The saturation field of the spin-½ Heisenberg bond-alternating chain

Each cell n ∈ ℤ has spins aₙ and bₙ of length ½ (ħ = 1), and

H = H₀ − h Sᶻ_total, with H₀ = Σₙ [aₙ·bₙ − bₙ·aₙ₊₁].

Bracket h_sat, the least h at which the polarized state is a ground state.

Upper bounds are rounded up.

The polarized state has ⟨H₀⟩ = 1/4 − 1/4 = 0 per cell. A magnon (one spin lowered by a step) of momentum k costs an eigenvalue of h + T, where the Hermitian matrix T has

T_aa = 0, T_bb = 0, T_ab = 0.5 − 0.5 e^(−ik).

With u = cos k, det(h + T) = h² + 0.5u − 0.5. This is h² at k = 0 and (h − 1)(h + 1) at k = π. Over all k, the largest root in h occurs at k = π. Below it a magnon lowers the energy, so h_sat ≥ h₁ = 1, where det(h + T) = 0.5(u + 1).

For each spin let ν = ½ − Sᶻ and β = S⁺. Then, summing the quadratic form over sites, H = const + β†(h + T)β + V, with

V = Σₙ [ν(aₙ)ν(bₙ) − ν(bₙ)ν(aₙ₊₁)].

At h = 1, with |A|² = A†A, β†(h + T)β = Σₙ [(1/2) |a⁺ₙ + b⁺ₙ|² + (1/2) |b⁺ₙ − a⁺ₙ₊₁|²]. Magnons attract through ν(bₙ)ν(aₙ₊₁), so h₁ might not suffice.

From above, H is the sum of the translates of

K = a₁·b₁ − b₁·a₂ − h[(1/2) (aᶻ₁ + aᶻ₂) + bᶻ₁],

whose polarized state lies below all its states with 1, 2 and 3 magnons beyond h ≈ 1.4142, 0.667 and 0.000, so h_sat ≤ 1.415. Adding to K the best terms that cancel between translates gives 1.00001.

So 1 ≤ h_sat ≤ 1.00001, which is within 0.00001 of h₁. The upper bound comes from K with the best terms added, by a separate certificate that is not printed.

With coupling g on bₙ·aₙ₊₁, the cluster a₁…a₃ confirms each h₁ as h_sat to 0.00001:

g | h₁ | reached at
each of −0.25, −0.5, −1.5, −2 and −3 | 1 | k = π